Moment hierarchy for the spin-1/2 XY model on a 1/3-depleted face-centred cubic lattice, J = (1, −1, 0.5, 0.8)

Spins 1/2 with Pauli matrices X, Y, Z sit on an infinite face-centred cubic lattice with 1/3 of its sites removed. Its 3D cell has four sites (A1, A2, B1, B2), and B2(0,1,0) is B2 shifted by (0,1,0) cells. Each cell's 14 bonds form four symmetry classes:
class 1, J₁ = 1: A1–B2, A1–B2(0,1,0), A2–B1, A2–B1(0,−1,0) (making chains)
class 2, J₂ = −1: A1–A2, A1–A2(1,0,0), A1–A2(0,1,0), A1–A2(1,1,0) (making sheets)
class 3, J₃ = 0.5: A1–B1, A1–B1(1,0,0), A2–B2, A2–B2(−1,0,0) (making chains)
class 4, J₄ = 0.8: B1–B2(0,0,−1), B1–B2(−1,0,−1) (making chains)
H = Σ J (XᵢXⱼ + YᵢYⱼ) counts each bond once. Bound the ground-state energy per site, e.

Bounds and proved ranges are rounded outwards (lower ends down, upper ends up). Gaps and percentages come from the printed numbers.

Let t₁, t₂, t₃, t₄ be the means of ⟨XX + YY⟩ over each class. Then e = t₁ − t₂ + 0.5 t₃ + 0.4 t₄. Averaged over spin rotations about z, a bond has ⟨XX⟩ = ⟨YY⟩ = t/2. Squares give a first bound. Products are symmetrized, so that anticommuting strings cancel, and a string outside H is bounded by ±1.
Call A1 site 0 and B2, B2(0,1,0), A2, A2(1,0,0), A2(0,1,0), A2(1,1,0), B1, B1(1,0,0) sites 1 to 8, with T₁ = X₀X₁+X₀X₂+Y₀Y₁+Y₀Y₂, T₂ = X₀X₃+X₀X₄+X₀X₅+X₀X₆+Y₀Y₃+Y₀Y₄+Y₀Y₅+Y₀Y₆ and T₃ = X₀X₇+X₀X₈+Y₀Y₇+Y₀Y₈. For V = 9.1 + T₁ − 0.8 T₂ + 0.5 T₃,
  0 ≤ V² = 82.81 + 18.2 T₁ − 14.56 T₂ + 9.1 T₃ + T₁² − 1.6 T₁T₂ + T₁T₃ + 0.64 T₂² − 0.8 T₂T₃ + 0.25 T₃².
On average T₁ = 2t₁, T₂ = 4t₂, T₃ = 2t₃, T₁² ≤ 12, T₁T₂ ≥ −8 + 4t₃, T₁T₃ ≤ 8, T₂² ≤ 40, T₂T₃ ≥ −8 + 4t₁ and T₃² ≤ 12, so 33.2 t₁ − 58.24 t₂ + 11.8 t₃ ≥ −150.61.
Call B1 site 0 and A2, A2(0,1,0), A1, A1(−1,0,0), B2(0,0,−1), B2(−1,0,−1) sites 1 to 6, with T₁ = X₀X₁+X₀X₂+Y₀Y₁+Y₀Y₂, T₂ = X₀X₃+X₀X₄+Y₀Y₃+Y₀Y₄ and T₃ = X₀X₅+X₀X₆+Y₀Y₅+Y₀Y₆. For V = 8.2 + T₁ + 0.7 T₂ + T₃,
  0 ≤ V² = 67.24 + 16.4 T₁ + 11.48 T₂ + 16.4 T₃ + T₁² + 1.4 T₁T₂ + 2T₁T₃ + 0.49 T₂² + 1.4 T₂T₃ + T₃².
On average T₁ = 2t₁, T₂ = 2t₃, T₃ = 2t₄, T₁² ≤ 12, T₁T₂ = 4t₂, T₁T₃ ≤ 8, T₂² ≤ 12, T₂T₃ ≤ 8 and T₃² ≤ 12, so 32.8 t₁ + 5.6 t₂ + 22.96 t₃ + 32.8 t₄ ≥ −124.32.
Multiplying by 0.01832 and 0.01195 and adding gives e ≥ −4.2448 + R, with the remainder R = −0.00019 t₁ + 0.00004 t₂ + 0.00946 t₃ + 0.00804 t₄ (rounded away from zero). Since t₁ ≤ 2, t₂ ≥ −2, t₃ ≥ −2 and t₄ ≥ −2, R ≥ −0.03546. So e ≥ −4.2803.

Any state bounds e from above. These repeat a unit along the given cell vectors, perhaps with commuting or disjoint gates on top, so that interval arithmetic can evaluate them on the infinite lattice.
optimized unit | repeated by | e ≤
eight unentangled spins | (1,0,0) (0,1,2) (0,1,0) | −2.9 + 10⁻⁶
eight spins with 28 commuting gates exp(−iθSᶻSᶻ), one a bond, in local axes | (1,0,0) (0,1,2) (0,1,0) | −3.0386
one 16-site cluster | (1,1,0) (1,−1,0) (0,1,2) | −2.9745
one 16-site cluster joined by three 4-site and one 3-site gate | (1,1,0) (1,−1,0) (0,1,2) | −3.0133

The matrix ⟨P†Q⟩ over any list of operators is positive semidefinite in every state. A ground state averaged over symmetries keeps its energy, so entries can be equated under translations and 8 point operations, and many vanish or coincide by spin symmetries and time reversal. Optimizing over the remaining entries, or moments, is a semidefinite program, whose dual certificate is verified in interval arithmetic. Lists are centred on A1 and B1, with 1 included, and reach is the sum of an operator's sites' distances from the centre, in bonds. For example, with A1, B2, A2, B1 as sites 0 to 3, the matrix's real part includes
P \ Q | X₀ | X₁ | X₂ | iZ₀Y₂ | iZ₀Y₃
X₀ | 1 | (1/2)t₁ | (1/2)t₂ | (1/2)t₂ | (1/2)t₃
X₁ | (1/2)t₁ | 1 | (1/2)t₃ | 0 | 0
X₂ | (1/2)t₂ | (1/2)t₃ | 1 | −⟨Z₀Z₂⟩ | 0
iZ₀Y₂ | (1/2)t₂ | 0 | −⟨Z₀Z₂⟩ | 1 | (1/2)t₁
iZ₀Y₃ | (1/2)t₃ | 0 | 0 | (1/2)t₁ | 1

rung | operators added (how many at each centre) | moments | e ≥ | relative gap to −3.0386 | uncertified t₁, t₂, t₃, t₄ | seconds
1 | X, Y, Z to reach 1 (27+21); H's own bond strings to reach 1 (16+12) | 30 | −3.7677 | 24% | −1.28, 1.28, −1.28, −1.41 | <0.1
2 | X, Y, Z to reach 3 (264+246); H's own bond strings to reach 3 (96+80) | 803 | −3.6941 | 22% | −1.26, 1.25, −1.23, −1.40 | 0.6
3 | other Pauli strings on bonds to reach 2 (112+70) | 1077 | −3.1357 | 3.2% | −1.11, 1.07, −1.03, −1.12 | 1
4 | X, Y, Z to reach 4 (555+531); other Pauli strings on bonds to reach 4 (476+476) | 4081 | −3.1130 | 2.4% | −1.10, 1.06, −1.02, −1.10 | 26

Starting from rung 3's −3.1357, each group of operators is either dropped or extended by one shell, and the extensions' gains were used to choose rung 4:
operators | e ≥ if dropped | next reach (how many) | moments | e ≥ if extended
X, Y, Z | −3.3086 | 4 (555+531) | 1541 | −3.1200
H's own bond strings | −3.1357 | 4 (136+136) | 1452 | −3.1357
other Pauli strings on bonds | −3.6941 | 3 (336+280) | 2445 | −3.1206
Dropping other Pauli strings on bonds costs most, 0.5584 or 575% of that rung's gap. Of the extensions that were run, that of X, Y, Z gains most, 0.0157 or 16% of that rung's gap.

Rung 4 raises the −4.2803 worked out above to −3.1130, with a separate certificate that isn't printed. So −3.1130 ≤ e ≤ −3.0386, which is 0.1386 to 0.2130 below the unentangled state's −2.9. Quantum Monte Carlo on 1024 sites at temperature 1/10 gives an uncertified −3.0566 ± 0.0011, 76% of the way from the lower bound to the upper. Minimizing and maximizing a mean under rung 3 and e ≤ −3.0386 bounds it too.
symmetry-averaged mean | rung 4, uncertified | best trial state | proved range
t₁ | −1.099 | −1.069 | −1.225 to −0.934
t₂ | 1.060 | 1.038 | 0.935 to 1.129
t₃ | −1.024 | −1.019 | not run
t₄ | −1.103 | −1.056 | −1.255 to −0.803
XX on A1–A1(1,0,0) (2 steps) | 0.486 | not run | 0.302 to 0.620
XX on A1–A1(0,1,0) (2 steps) | 0.490 | not run | 0.322 to 0.623
XX on A1–B2(0,1,−1) (3 steps) | 0.469 | not run | 0.247 to 0.614
XX on A1–A1(0,0,1) (3 steps) | −0.462 | not run | not run
XX on A1–A2(0,1,−1) (4 steps) | −0.462 | not run | not run

At other values of J₄, rung 3 and a state with commuting gates, its repeating unit and angles chosen afresh for each row, give these bounds, beside the rung's uncertified means:
J₄ | e ≥ | e ≤ | relative gap | t₁ | t₂ | t₃ | t₄ | XX on A1–A1(1,0,0)
0.2 | −2.8109 | −2.7317 | 2.9% | −1.14 | 1.05 | −1.05 | −1.02 | 0.48
0.4 | −2.9157 | −2.8315 | 3.0% | −1.13 | 1.06 | −1.04 | −1.07 | 0.49
0.6 | −3.0247 | −2.9340 | 3.1% | −1.12 | 1.06 | −1.03 | −1.10 | 0.49
1 | −3.2481 | −3.1450 | 3.3% | −1.10 | 1.07 | −1.03 | −1.13 | 0.49
1.2 | −3.3616 | −3.2531 | 3.3% | −1.09 | 1.07 | −1.02 | −1.14 | 0.49
1.6 | −3.5920 | −3.4729 | 3.4% | −1.08 | 1.08 | −1.01 | −1.16 | 0.49